Random springs in a harmonic diamond chain: the zero-point energy

Atoms of mass 1 on the infinite diamond chain (each hub A is linked to the next through two B sites, which share a rung) have one displacement x each. An A site (1/3 of all) has 4 side bonds, and a B site has 2 side bonds and 1 rung bond. A bond costs ½K(x_i − x_j)², with K = 4 (side) and 1 (rung), and each site has a tether 4x². Independently, with probability 1/2, each side bond has its stiffness multiplied by 3.
Bound the quantum ground-state energy per atom, e, with ħ = 1.

Bounds and ranges, including those in percent, are rounded outwards (lower ends down, upper ends up). Gaps and other percentages come from the printed bounds.

Let ξ = 1 or 3 be the factor on a side bond's stiffness, so that ξ_k = ⟨ξᵏ⟩ = 2, 5, 14, 41. With D the force-constant matrix in mass-weighted coordinates, e = ½ tr √D per atom. This is 2.156871 to 2.156872 if every ξ = 1, and 3.056669 to 3.056670 if every ξ = 3. It is jointly concave in the ξ's and, as a trace norm, jointly convex in their square roots. By Jensen's inequality, the uniform crystal with ξ = 2 gives e ≤ 2.6489, and that with ξ = 1.866 ≤ ⟨√ξ⟩² gives e ≥ 2.5888. Raising one ξ lowers D^(−1/2), and with it the slope of e in any other, so e is also concave in the probability. Two pure domains thus give e ≥ 1/2 × 2.156871 + 1/2 × 3.056669 ≥ 2.6067.

At most μ₀ = 1 mode per atom can have ω > 0. The moments μ_k = tr Dᵏ per atom are sums over closed walks on the springs. Staying on one has the weight K(1/m_i + 1/m_j), and stepping to another at the same atom ±K/m (a tether is a spring with one end fixed). Using one side bond j times brings a factor ξ_j:
μ₁ = 26/3 + (32/3)ξ₁ = 30
μ₂ = 76 + (544/3)ξ₁ + (256/3)ξ₂ + (256/3)ξ₁² = 3620/3
μ₃ = 2024/3 + 2336ξ₁ + 2176ξ₂ + 2048ξ₁² + (2048/3)ξ₃ + 2048ξ₁ξ₂ + 512ξ₁³ = 58552
μ₄ = 6064 + (81152/3)ξ₁ + 37248ξ₂ + 32896ξ₁² + (69632/3)ξ₃ + (200704/3)ξ₁ξ₂ + (45056/3)ξ₁³ + (16384/3)ξ₄ + (65536/3)ξ₁ξ₃ + 12288ξ₂² + 24576ξ₁²ξ₂ + (8192/3)ξ₁⁴ = 3170096

Now 2e sums ω over the modes, and μ_k sums ω²ᵏ. By Hölder's inequality, e ≤ ½√(μ₀μ₁) ≤ 2.7387 and e ≥ ½√(μ₁³/μ₂) ≥ 2.3651. Polynomials that are nonnegative for ω ≥ 0 and have no odd power beyond ω, summed over the modes, do better:
(ω − 4)²(ω − 7)²(ω² + 22ω + 149) = ω⁶ − 158ω⁴ + 13605ω² − 74536ω + 116816 ≥ 0, so 149072e ≤ 116816μ₀ + 13605μ₁ − 158μ₂ + μ₃, or e ≤ 2.6355.
ω(ω − 5)²(ω − 8)²(209ω³ + 5434ω² + 50441ω + 175760) = 209ω⁸ − 38802ω⁶ + 2673089ω⁴ − 102084800ω² + 281216000ω ≥ 0, so 562432000e ≥ 102084800μ₁ − 2673089μ₂ + 38802μ₃ − 209μ₄, or e ≥ 2.5716.

Such polynomials with n double roots need the moments up to μ_2n, and the best roots are Gauss nodes. The moments are exact, from an expansion in the fluctuations of ξ with the listed number of terms.
n | μ_2n/μ_(2n−1) | terms | e ≥ | e ≤ | gap/upper bound | seconds from n − 1 to n
2 | 54.1 | 112 | 2.576 | 2.634 | 2.2% | 0.002
3 | 60.2 | 476 | 2.6104 | 2.6249 | 0.55% | 0.003
4 | 63.3 | 1818 | 2.6200 | 2.6234 | 0.13% | 0.004
5 | 65.3 | 6394 | 2.62239 | 2.62318 | 0.030% | 0.01
6 | 66.8 | 21550 | 2.622952 | 2.623138 | 0.0071% | 0.06
8 | 68.9 | 230603 | 2.623116 | 2.623129 | 0.00050% | 1
9 | 69.7 | 737124 | 2.623125 | 2.623128 | 0.00011% | 3
In all, 2.623125 ≤ e ≤ 2.623128.

The random mixture lies 0.627% to 0.628% above two pure domains. At other probabilities, with n = 9:
probability | μ₁ | μ₂ | e ≥ | e ≤ | excess over domains
0.1 | 322/15 | 570.08 | 2.252695 | 2.252697 | 0.260% to 0.261%
0.25 | 74/3 | 796 | 2.394032 | 2.394035 | 0.512% to 0.513%
0.75 | 106/3 | 1660 | 2.844031 | 2.844035 | 0.434% to 0.435%
0.9 | 578/15 | 1952.48 | 2.972608 | 2.972612 | 0.199% to 0.200%